The spectral gap from a supersymmetric partner

(a) On the line let W = (1/4) tanh³x − (3/4) tanh²x + 4 tanh x and H₋ = −d²/dx² + W² − W′. Bound the gap Δ above its ground state.
(b) As in (a), with W = (1/2) tanh³x − (3/4) tanh²x + 4 tanh x.

Bounds are rounded outwards (lower ones down, upper ones up). Percentages come from the rounded numbers as printed.

(a) With Q = d/dx + W, H₋ = Q†Q annihilates the normalizable exp(−∫W). QQ† has the same spectrum without that zero, so Δ is the lowest level of H = QQ† = −d²/dx² + V, with V = W² + W′. Put t = tanh x ∈ (−1, 1), so that t′ = 1 − t² and V = t⁶/16 − 3t⁵/8 + 29t⁴/16 − 9t³/2 + 51t²/4 − 3t/2 + 4, which tends to 25 on the left and 49/4 on the right.

The Bakry–Émery bound Δ ≥ inf 2W′ says nothing, as 2W′ = −3t⁴/2 + 3t³ − 13t²/2 − 3t + 8 gets down to 0.

For real w(x), integrating ‖ψ′ + wψ‖² by parts gives H = A†A + U, with A = d/dx + w and U = V + w′ − w². As A†A ≥ 0, Δ ≥ inf U, and a number lies under U if the difference can be written with no negative term.

With w = at, U = t⁶/16 − 3t⁵/8 + 29t⁴/16 − 9t³/2 + (−a² − a + 51/4)t² − 3t/2 + a + 4, and inf U is largest near a = 2.44. For w = 7t/3,
  w′ = 7/3 − 7t²/3 and w² = 49t²/9
  U = t⁶/16 − 3t⁵/8 + 29t⁴/16 − 9t³/2 + 179t²/36 − 3t/2 + 19/3
  U − 37/6 = (1/16)t⁴(t − 3)² + (t − 1/5)²[(5/4)(t − 8/5)² + 11/90] + (38/1125 − t/90) ≥ 0
so Δ ≥ 37/6 > 6.166.

With w = bt + a, U = t⁶/16 − 3t⁵/8 + 29t⁴/16 − 9t³/2 + (−b² − b + 51/4)t² − (2ab + 3/2)t − a² + b + 4, and inf U is largest near a = −0.334 and b = 2.71. For w = 21t/8 − 1/4,
  w′ = 21/8 − 21t²/8 and w² = 441t²/64 − 21t/16 + 1/16
  U = t⁶/16 − 3t⁵/8 + 29t⁴/16 − 9t³/2 + 207t²/64 − 3t/16 + 105/16
  U − 163/25 = (225/1088)(t − 34/75)² + t²(1 − t)[(3/16)(t − 4)² + t²(1/8 − t/16)] + 15t²/544 ≥ 0
so Δ ≥ 163/25 = 6.52.

No orthogonality is needed for an upper bound on the partner. Take ψ = φ = e^(x/2) sech³x, so that ψ′/φ = 1/2 − 3t. Averaging over the normalized φ², (n + 6)⟨tⁿ⁺¹⟩ = n⟨tⁿ⁻¹⟩ + ⟨tⁿ⟩, so ⟨t⟩ = 1/6, ⟨t²⟩ = 1/6, ⟨t³⟩ = 1/16, ⟨t⁴⟩ = 1/16, ⟨t⁵⟩ = 1/32 and ⟨t⁶⟩ = 1/32. Then
  kinetic = ⟨9t² − 3t + 1/4⟩ = 3/2 − 1/2 + 1/4 = 5/4
  potential = ⟨t⁶/16 − 3t⁵/8 + 29t⁴/16 − 9t³/2 + 51t²/4 − 3t/2 + 4⟩ = 1/512 − 3/256 + 29/256 − 9/32 + 17/8 − 1/4 + 4 = 2917/512
and Δ ≤ 5/4 + 2917/512 = 3557/512 < 6.948.

So 6.520 ≤ Δ ≤ 6.948, a gap of 6.2% of Δ itself. Numerically (uncertified) Δ ≈ 6.9399. On the same scale the lower bounds 6.166 and 6.520 miss it by 11% and 6.1%, and the upper by 0.12%.

(b) Put t = tanh x ∈ (−1, 1), so that t′ = 1 − t² and V = t⁶/4 − 3t⁵/4 + 49t⁴/16 − 9t³/2 + 27t²/2 − 3t/2 + 4, which tends to 441/16 on the left and 225/16 on the right.

The Bakry–Émery bound Δ ≥ inf 2W′ says nothing, as 2W′ = −3t⁴ + 3t³ − 5t² − 3t + 8 gets down to 0.

With w = at, U = t⁶/4 − 3t⁵/4 + 49t⁴/16 − 9t³/2 + (−a² − a + 27/2)t² − 3t/2 + a + 4, and inf U is largest near a = 2.67. For w = 5t/2,
  w′ = 5/2 − 5t²/2 and w² = 25t²/4
  U = t⁶/4 − 3t⁵/4 + 49t⁴/16 − 9t³/2 + 19t²/4 − 3t/2 + 13/2
  U − 19/3 = (1/4)t⁴(t − 3/2)² + (t − 1/4)²[(5/2)(t − 13/20)² + 5499/3440] + (27/86)(t + 7/144)² ≥ 0
so Δ ≥ 19/3 > 6.333.

With w = bt + a, U = t⁶/4 − 3t⁵/4 + 49t⁴/16 − 9t³/2 + (−b² − b + 27/2)t² − (2ab + 3/2)t − a² + b + 4, and inf U is largest near a = −0.296 and b = 2.98. For w = 3t − 1/3,
  w′ = 3 − 3t² and w² = 9t² − 2t + 1/9
  U = t⁶/4 − 3t⁵/4 + 49t⁴/16 − 9t³/2 + 3t²/2 + t/2 + 62/9
  U − 41/6 = (1/4)t⁴(t − 3/2)² + (5/2)(t² − 9t/10 − 1/8)² + (1/10)(t − 5/16)² + 31/4608 ≥ 0
so Δ ≥ 41/6 > 6.833.

Take ψ = φ = e^(x/2) (sech x)^(7/2), so that ψ′/φ = 1/2 − 7t/2. Averaging over the normalized φ², (n + 7)⟨tⁿ⁺¹⟩ = n⟨tⁿ⁻¹⟩ + ⟨tⁿ⟩, so ⟨t⟩ = 1/7, ⟨t²⟩ = 1/7, ⟨t³⟩ = 1/21, ⟨t⁴⟩ = 1/21, ⟨t⁵⟩ = 5/231 and ⟨t⁶⟩ = 5/231. Then
  kinetic = ⟨49t²/4 − 7t/2 + 1/4⟩ = 7/4 − 1/2 + 1/4 = 3/2
  potential = ⟨t⁶/4 − 3t⁵/4 + 49t⁴/16 − 9t³/2 + 27t²/2 − 3t/2 + 4⟩ = 5/924 − 5/308 + 7/48 − 3/14 + 27/14 − 3/14 + 4 = 20827/3696
and Δ ≤ 3/2 + 20827/3696 = 26371/3696 < 7.136.

So 6.833 ≤ Δ ≤ 7.136, a gap of 4.3% of Δ itself. Numerically (uncertified) Δ ≈ 7.1224. On the same scale the lower bounds 6.333 and 6.833 miss it by 11% and 4.1%, and the upper by 0.19%.